Building the Kantorovich potential of four electrons on 8 sites of a square lattice

A finite lattice model has four electrons, at most one per site. The sites are A (1,0), B (2,0), C (1,1), D (2,1), E (0,2), F (1,2), G (2,2), H (3,2):

    A B
    C D
  E F G H

The screened pair energy 100 exp(−r/2)/r is rounded to w = 61, 35, 18, 15, 9, 7 at squared distances r² = 1, 2, 4, 5, 8, 9. The mean occupations are ρ = A 0.95, B 0.7, C 0.65, D 0.5, E 0.3, F 0.35, G 0.3, H 0.25. A plan is a mixture of configurations (lists of occupied sites) with these means, and V is the least mean repulsion of any plan. No quantum state with these occupations has less.

The pair energies are
   B  C  D  E  F  G  H
A 61 61 35 15 18 15  9
B    35 61  9 15 18 15
C       61 35 61 35 15
D          15 35 61 35
E             61 18  7
F                61 18
G                   61

Given any potential u on the sites, call a configuration's repulsion minus its sum of u its net energy. If c is the lowest of the 70 net energies, averaging gives V ≥ c + Σ u_i ρ_i. Start from the Hartree potential Σ_{j≠i} w_ij ρ_j, rounded: u = A 117, B 128, C 159, D 159, E 79, F 126, G 122, H 73. The lowest is BCEG, with c = 150 − 128 − 159 − 79 − 122 = −338, so V ≥ −338 + 506.25 = 168.25.

If every lowest configuration has at most k electrons in a set S, but ρ(S) > k, raising u on S by δ gains δ(ρ(S) − k), until a fuller configuration ties. Each step scans many sets for an S with a large gain. It lists the configurations that are lowest, then one that ties with them soonest and its present net energy. A site written twice counts double, and is raised by 2δ.
1. S = ABCD has ρ = 2.8 but gets 2 from BCEG. BCDE has 3 there, at 216 − 128 − 159 − 159 − 79 = −309, so δ = 29. Now u = (146, 157, 188, 188, 79, 126, 122, 73), c = −396, V ≥ 191.45.
2. S = ACH has ρ = 1.85 but gets 1 from BCDE, BCEG. ABCG has 2 there, at 225 − 146 − 157 − 188 − 122 = −388, so δ = 8. Now u = (154, 157, 196, 188, 79, 126, 122, 81), c = −404, V ≥ 198.25.
3. S = AEF has ρ = 1.6 but gets 1 from ABCG, BCDE, BCEG. ABDF has 2 there, at 225 − 154 − 157 − 188 − 126 = −400, so δ = 4. Now u = (158, 157, 196, 188, 83, 130, 122, 81), c = −408, V ≥ 200.65.
4. S = ABEH has ρ = 2.2 but gets 2 from ABCG, ABDF, BCDE, BCEG. BCEH has 3 there, at 116 − 157 − 196 − 83 − 81 = −401, so δ = 7. Now u = (165, 164, 196, 188, 90, 130, 122, 88), c = −422, V ≥ 202.05.
5. S = AE has ρ = 1.25 but gets 1 from ABCG, ABDF, BCDE, BCEG, BCEH. ACDE has 2 there, at 222 − 165 − 196 − 188 − 90 = −417, so δ = 5. Now u = (170, 164, 196, 188, 95, 130, 122, 88), c = −427, V ≥ 203.3.
6. S = AH has ρ = 1.2 but gets at most 1 from ABCG, ABDF, ACDE, BCDE, BCEG, BCEH. ACDH has 2 there, at 216 − 170 − 196 − 188 − 88 = −426, so δ = 1. Now u = (171, 164, 196, 188, 95, 130, 122, 89), c = −428, V ≥ 203.5.
7. S = AABCEEFFGH has ρ = 5.1 but gets at most 5 from ABCG, ABDF, ACDE, ACDH, ADFH, BCEH. ABFH has 6 there, at 136 − 171 − 164 − 130 − 89 = −418, so δ = 10. Now u = (191, 174, 206, 188, 115, 150, 132, 99), c = −478, V ≥ 204.5.
8. S = ABCDH has ρ = 3.05 but gets 3 from ABCG, ABDF, ABFH, ACDE, ADFH, BCEH. ABCH has 4 there, at 196 − 191 − 174 − 206 − 99 = −474, so δ = 4. Now u = (195, 178, 210, 192, 115, 150, 132, 103), c = −490, V ≥ 204.7.

The lowest configurations can now be mixed into ρ, and such a plan attains the bound:
probability | configuration | repulsion | sum of u
0.3 | ABCG | 61 + 61 + 15 + 35 + 18 + 35 = 225 | 715
0.25 | ACDE | 61 + 35 + 15 + 61 + 35 + 15 = 222 | 712
0.2 | ABDF | 61 + 35 + 18 + 61 + 15 + 35 = 225 | 715
0.1 | ABFH | 61 + 18 + 9 + 15 + 15 + 18 = 136 | 626
0.05 | ABCH | 61 + 61 + 9 + 35 + 15 + 15 = 196 | 686
0.05 | ADFH | 35 + 18 + 9 + 35 + 35 + 18 = 150 | 640
0.05 | BCEH | 35 + 9 + 15 + 35 + 15 + 7 = 116 | 606
Hence V = 0.3·225 + 0.25·222 + 0.2·225 + 0.1·136 + 0.05·196 + 0.05·150 + 0.05·116 = 204.7, which is 48.87 below the mean field, Σ_{i<j} w_ij ρ_i ρ_j = 253.57. Relative to that 48.87, the gap was 75% initially, 13% after step 2, 5.4% after step 4, 2.5% after step 6 and 0.41% after step 7.